One electron in SO₃³⁹⁺, with neighbouring nuclei 0.5 bohr apart

Nuclei of charges 16, 8, 8 and 8 are fixed with the last three 0.5 bohr from the first, in a plane at 120°. In atomic units and in the continuum, an electron has h = −∇²/2 − Σ Zₖ/rₖ. Bound its lowest level E.

Final and intermediate bounds are rounded outwards (lower ones down, upper ones up), with their coefficients rounded in the safe direction and distances between nuclei down. Gaps come from the printed bounds.

1. The united atom. With kinetic shares 2/5, 1/5, 1/5, 1/5, h is an average of atoms of charge 40, so E ≥ −40²/2 = −800.

2. A ball around each nucleus. For any vector field F, −∇² ≥ div F − F². Take F outward, of size Z(1 − x²) with x = r/a, in disjoint balls of radius a, and zero outside. In a ball that leaves the potential −W, with W ≤ Z²(1 − x²)²/2 + 2Zx/a + Σ Zₖ/(dₖ − ax), summed over the other nuclei at distances dₖ. That sum is convex, so it lies below its chord. The resulting quartic is convex for x ≥ 0.6, and below that x² − x⁴/2 ≥ 0.82x². Outside the balls the attraction is harmonic, so it peaks on a surface, where it's below W. Hence E ≥ −max W.
Nucleus 1, a = 0.275: the chord runs from 24/0.5 = 48 to 24/0.225 ≤ 106.7, so
W ≤ 176 + 175.1x − 256x² + 128x⁴ ≤ max(176 + 175.1²/(4·209.92), 223.1) = 223.1.
Nuclei 2, 3 and 4, a = 0.225: the chord runs from 16/0.5 + 16/0.866 ≤ 50.48 to 16/0.275 + 16/0.641 ≤ 83.15, so
W ≤ 82.48 + 103.8x − 64x² + 32x⁴ ≤ max(82.48 + 0.6·103.8 − 0.36·52.48, 154.28) ≤ 154.3.
So E ≥ −223.1.

3. A trial state. Put e^(−s) at nucleus 1, with s = 16r. Its kinetic energy is (1/2)·16², and its potential is 16·v(s), with v = 1/s − (1/s + 1)e^(−2s).
Charge 16 at the centre: v = 1.
Charge 24 at distance 0.5: s = 8 and v ≥ 0.12499.
So E ≤ (1/2)·16² − 16·(16 + 24·0.12499) ≤ −175.9.

Result: −223.1 ≤ E ≤ −175.9. Relative to the trial state's total binding, 175.9, the gaps are 355% (united atom) and 26.8% (balls). The nuclei repel by 384/0.5 + 192/(0.5√3) ≥ 989.7, so the total is at least 766.6, above the −128 of separated nuclei.

Second case. Nuclei of charges 16, 8, 8 and 8 are fixed with the last three 0.8 bohr from the first, in a plane at 120°.

1. The united atom. As in the last case.

2. A ball around each nucleus.
Nucleus 1, a = 0.44: the chord runs from 24/0.8 = 30 to 24/0.36 ≤ 66.67, so
W ≤ 158 + 109.4x − 256x² + 128x⁴ ≤ max(158 + 109.4²/(4·209.92), 139.4) ≤ 172.3.
Nuclei 2, 3 and 4, a = 0.36: the chord runs from 16/0.8 + 16/1.385 ≤ 31.56 to 16/0.44 + 16/1.025 ≤ 51.98, so
W ≤ 63.56 + 64.87x − 64x² + 32x⁴ ≤ max(63.56 + 0.6·64.87 − 0.36·52.48, 96.43) ≤ 96.5.
So E ≥ −172.3.

3. A trial state. Put e^(−s) at nucleus 1, with s = 16r. Its kinetic energy is (1/2)·16², and its potential is 16·v(s), with v = 1/s − (1/s + 1)e^(−2s).
Charge 16 at the centre: v = 1.
Charge 24 at distance 0.8: s = 12.8 and v ≥ 0.078124.
So E ≤ (1/2)·16² − 16·(16 + 24·0.078124) ≤ −157.9.

Result: −172.3 ≤ E ≤ −157.9. Relative to the trial state's total binding, 157.9, the gaps are 407% (united atom) and 9.1% (balls). The nuclei repel by 384/0.8 + 192/(0.8√3) ≥ 618.5, so the total is at least 446.2, above the −128 of separated nuclei.

Third case. Nuclei of charges 16, 8, 8 and 8 are fixed with the last three 1.65 bohr from the first, in a plane at 120°.

1. The united atom. As in the last case.

2. A ball around each nucleus.
Nucleus 1, a = 0.825: the chord runs from 24/1.65 ≤ 14.55 to 24/0.825 ≤ 29.10, so
W ≤ 142.55 + 53.34x − 256x² + 128x⁴ ≤ max(142.55 + 53.34²/(4·209.92), 67.89) ≤ 146.0.
Nuclei 2, 3 and 4, a = 0.825: the chord runs from 16/1.65 + 16/2.857 ≤ 15.30 to 16/0.825 + 16/2.032 ≤ 27.27, so
W ≤ 47.3 + 31.37x − 64x² + 32x⁴ ≤ max(47.3 + 31.37²/(4·52.48), 46.67) ≤ 52.0.
So E ≥ −146.

3. A trial state. Put e^(−s) at nucleus 1, with s = 16r. Its kinetic energy is (1/2)·16², and its potential is 16·v(s), with v = 1/s − (1/s + 1)e^(−2s).
Charge 16 at the centre: v = 1.
Charge 24 at distance 1.65: s = 26.4 and v ≥ 0.037878.
So E ≤ (1/2)·16² − 16·(16 + 24·0.037878) ≤ −142.5.

Result: −146 ≤ E ≤ −142.5. Relative to the trial state's total binding, 142.5, the gaps are 461% (united atom) and 2.5% (balls). The nuclei repel by 384/1.65 + 192/(1.65√3) ≥ 299.9, so the total is at least 153.9, above the −128 of separated nuclei.